Two-dimensional H₂⁺ at a bond length of 0.4 in an elliptical cavity: bounding the mean square of z from both sides by a moment bootstrap

An electron moves in the xz plane around two fixed nuclei on the z axis: A, of charge 1, at z = −0.2, and B, of charge 1, at z = 0.2. Its distances are a from A and b from B. A hard wall confines it to a + b ≤ 0.8. E is the ground-state energy. In atomic units, without the constant Coulomb energy between A and B,
  H = −∇²/2 + V, with V = −1/a − 1/b.
Take it as known from a trial state that E ≤ 8.152. The trial state's other means are not bounds, however. The task is to bound the mean square of z in the exact state, without a basis set.

Use the elliptic coordinates λ = 5(a + b)/2 and μ = 5(a − b)/2, and let p = λ² − μ², so that 1 ≤ λ ≤ 2, −1 ≤ μ ≤ 1 and V = −10λ/p. The lowest state is unique and has no nodes, so it is a function of λ and μ that is even in μ. With Δ = ∇²,
  |∇λ|² = 25(λ² − 1)/p, |∇μ|² = 25(1 − μ²)/p, ∇λ·∇μ = 0, Δλ = 25λ/p, Δμ = −25μ/p.
The quantity to bound is the mean of O = λ²μ²/25. In the trial state, which comes from a large variational calculation, this mean is about 0.0194 (computed).

Let ψ be the lowest state, ⟨X⟩ the mean of X with weight |ψ|², and g = ∇ ln ψ. For any function f, ⟨f(H − E)⟩ = 0, which after integrating by parts reads
  ⟨f|g|²/2 + f(V − E) − Δf/4⟩ = 0.
For any vector field Y, integrating by parts gives
  ⟨Y·g + div Y/2⟩ = 0,
where div(h∇v) = ∇h·∇v + hΔv. Here Y and ∇f must stay bounded near the charges, have no jumps, and grow at most like a power, so that no boundary term is left. The bootstrap keeps a few of these identities, forgets that they come from a wave function, and allows any probability distribution of the configuration and of g that satisfies them. The bound is the most extreme mean of any allowed distribution. An identity that this distribution already satisfies can't improve it alone. One that it violates may not either, if other distributions tie with it. To prove a bound, add the identities with multipliers, so that f and Y become sums. Completing the square in g gives
  ⟨f(V − E) − Δf/4 + div Y/2 − |Y|²/(2f)⟩ ≤ 0, provided that f ≥ 0.
As f ≥ 0, this stays true with E raised to 8.152. Call the function in these brackets U. Then if O + U ≥ C everywhere, ⟨O⟩ ≥ C, and if O − U ≤ C everywhere, ⟨O⟩ ≤ C. “Proved” means that this was verified rigorously for all configurations by Bernstein subdivision. Proved bounds are rounded outwards. Limits are for ε → 0⁺, and a vanishing probability can still add to a mean that is large there. The distributions are rounded, so they meet even the kept identities only to within about 3% of their terms.

Each round scans a list of 26 simple identities for single additions, taking each f with its matching Y. It also looks for groups, by adding all the identities up to some degree and, if they gain, dropping the least useful in turn. It sets aside additions that gain too little, are numerically doubtful, or would bring more than 6 new identities or 14 in all. Of the rest it keeps the one with the largest estimate of ln(old gap/new gap)/(n + 1), even if another has a better bound. Here n is the number of identities added, and the gap is to the trial state's mean of O. Any other additions shown are picked afterwards, and only if their bounds are worse and don't nearly tie.

First the lower bound. Start with (1) and (2):
  (1) f = 1: ⟨|g|²⟩/2 − 10⟨λ/p⟩ − E = 0.
  (2) Y = ∇λ: ⟨∇λ·g⟩ + 25⟨λ/p⟩/2 = 0.
These alone give nothing beyond the range of O itself (computed).

Round 1. Some of the candidate identities:
  (3) Y = μ²∇λ: ⟨μ²∇λ·g⟩ + 25⟨λμ²/p⟩/2 = 0.
  (4) f = λ²: ⟨λ²|g|²⟩/2 + 25⟨1/p⟩/2 − 25⟨λ²/p⟩ − 10⟨λ³/p⟩ − E⟨λ²⟩ = 0.
  (5) Y = λμ∇μ: ⟨λμ∇μ·g⟩ + 25⟨λ/p⟩/2 − 25⟨λμ²/p⟩ = 0.
  (6) Y = λ∇λ: ⟨λ∇λ·g⟩ + 25⟨λ²/p⟩ − 25⟨1/p⟩/2 = 0.
Adding identities to those kept so far would give (computed):
  (5): no gain (meaning under about 1% of what is left to gain)
  (3), (4) and (5): ⟨O⟩ ≥ 0.0063
  (6): no gain
Keep (3), (4) and (5). Leaving one of them out would give, for example (computed):
  (3) and (4) alone: no gain
  (3) and (5) alone: ⟨O⟩ ≥ 0.0019
With f = 0.00103 − 0.0002λ² and Y = (0.0003 + 0.0014μ²)∇λ + 0.00117λμ∇μ, ⟨O⟩ ≥ 0.0057 is proved.

Round 2. Some of the candidate identities:
  (7) f = λ: ⟨λ|g|²⟩/2 − 25⟨λ/p⟩/4 − 10⟨λ²/p⟩ − E⟨λ⟩ = 0.
  (8) Y = λμ³∇μ: ⟨λμ³∇μ·g⟩ + 75⟨λμ²/p⟩/2 − 50⟨λμ⁴/p⟩ = 0.
  (9) f = μ²: ⟨μ²|g|²⟩/2 − 25⟨1/p⟩/2 + 25⟨μ²/p⟩ − 10⟨λμ²/p⟩ − E⟨μ²⟩ = 0.
Adding identities to those kept so far would give (computed):
  (6) and (7): no gain
  (6): no gain
  (8): ⟨O⟩ ≥ 0.0087
  (9): ⟨O⟩ ≥ 0.0071
Keep (8). With f = 0.00101 − 0.0002λ² and Y = (0.00029 + 0.0013μ²)∇λ + (0.0014λμ − 0.0003λμ³)∇μ, ⟨O⟩ ≥ 0.0083 is proved.
One more round was tried, but did not end in a better proved bound.

Now the upper bound. Start with (1) and (2).
These alone give nothing beyond the range of O itself (computed).

Round 1. Some of the candidate identities:
  (10) f = λ³: ⟨λ³|g|²⟩/2 + 75⟨λ/p⟩/2 − 225⟨λ³/p⟩/4 − 10⟨λ⁴/p⟩ − E⟨λ³⟩ = 0.
  (11) Y = λ³∇λ: ⟨λ³∇λ·g⟩ + 50⟨λ⁴/p⟩ − 75⟨λ²/p⟩/2 = 0.
  (12) Y = μ∇μ: ⟨μ∇μ·g⟩ + 25⟨1/p⟩/2 − 25⟨μ²/p⟩ = 0.
Adding identities to those kept so far would give (computed):
  (10) and (11): ⟨O⟩ ≤ 0.111
  (6): no gain
  (12): ⟨O⟩ ≤ 0.154
  (6) and (7): ⟨O⟩ ≤ 0.155
Keep (10) and (11). Leaving one of them out would give, for example (computed):
  (11) alone: no gain
  (10) alone: no gain
With f = 0.0113 − 0.0014λ³ and Y = (0.0067 − 0.0008λ³)∇λ, ⟨O⟩ ≤ 0.116 is proved.

Round 2. Adding identities to those kept so far would give (computed):
  (3): no gain
  (6): ⟨O⟩ ≤ 0.104
  (7) and (12): ⟨O⟩ ≤ 0.061
  (5): ⟨O⟩ ≤ 0.099
Keep (7) and (12). Leaving one of them out would give, for example (computed):
  (12) alone: ⟨O⟩ ≤ 0.099
  (7) alone: ⟨O⟩ ≤ 0.086
With f = −0.0063 + 0.01λ − 0.0017λ³ and Y = (0.004 − 0.0005λ³)∇λ − 0.0014μ∇μ, ⟨O⟩ ≤ 0.063 is proved.

Round 3. Some of the candidate identities:
  (13) Y = λ²∇λ: ⟨λ²∇λ·g⟩ + 75⟨λ³/p⟩/2 − 25⟨λ/p⟩ = 0.
  (14) f = λμ²: ⟨λμ²|g|²⟩/2 − 25⟨λ/p⟩/2 + 75⟨λμ²/p⟩/4 − 10⟨λ²μ²/p⟩ − E⟨λμ²⟩ = 0.
  (15) Y = λμ²∇λ: ⟨λμ²∇λ·g⟩ + 25⟨λ²μ²/p⟩ − 25⟨μ²/p⟩/2 = 0.
Adding identities to those kept so far would give (computed):
  (4), (9) and (13): ⟨O⟩ ≤ 0.045
  (6): no gain
  (3): ⟨O⟩ ≤ 0.058
  (14) and (15): ⟨O⟩ ≤ 0.059
Keep (4), (9) and (13). Leaving one of them out would give, for example (computed):
  (4) and (9) alone: ⟨O⟩ ≤ 0.055
  (9) and (13) alone: ⟨O⟩ ≤ 0.059
With f = 0.0186 − 0.046λ + 0.037λ² + 0.001μ² − 0.00926λ³ and Y = (−0.00587 + 0.01λ² − 0.00386λ³)∇λ − 0.0008μ∇μ, ⟨O⟩ ≤ 0.047 is proved.

Round 4. Some of the candidate identities:
  (16) Y = λ²μ∇μ: ⟨λ²μ∇μ·g⟩ + 25⟨λ²/p⟩/2 − 25⟨λ²μ²/p⟩ = 0.
  (17) f = μ⁴: ⟨μ⁴|g|²⟩/2 − 75⟨μ²/p⟩ + 100⟨μ⁴/p⟩ − 10⟨λμ⁴/p⟩ − E⟨μ⁴⟩ = 0.
  (18) f = λ²μ²: ⟨λ²μ²|g|²⟩/2 − 25⟨λ²/p⟩/2 + 25⟨μ²/p⟩/2 − 10⟨λ³μ²/p⟩ − E⟨λ²μ²⟩ = 0.
  (19) Y = μ³∇μ: ⟨μ³∇μ·g⟩ + 75⟨μ²/p⟩/2 − 50⟨μ⁴/p⟩ = 0.
Adding identities to those kept so far would give (computed):
  (16): ⟨O⟩ ≤ 0.0435
  (14), (17) and (18): ⟨O⟩ ≤ 0.0339
  (19): ⟨O⟩ ≤ 0.0404
  (3): no gain
  (6): ⟨O⟩ ≤ 0.0446
Keep (14), (17) and (18). Leaving one of them out would give, for example (computed):
  (14) and (18) alone: ⟨O⟩ ≤ 0.0387
  (14) and (17) alone: ⟨O⟩ ≤ 0.0377
With f = 0.02275 − 0.0535λ + 0.042λ² − 0.0012μ² − 0.01046λ³ + 0.005λμ² − 0.002λ²μ² − 0.0006μ⁴ and Y = (−0.00703 + 0.013λ² − 0.0055λ³)∇λ − 0.0006μ∇μ, ⟨O⟩ ≤ 0.0345 is proved.

Together, 0.0083 ≤ ⟨O⟩ ≤ 0.0345.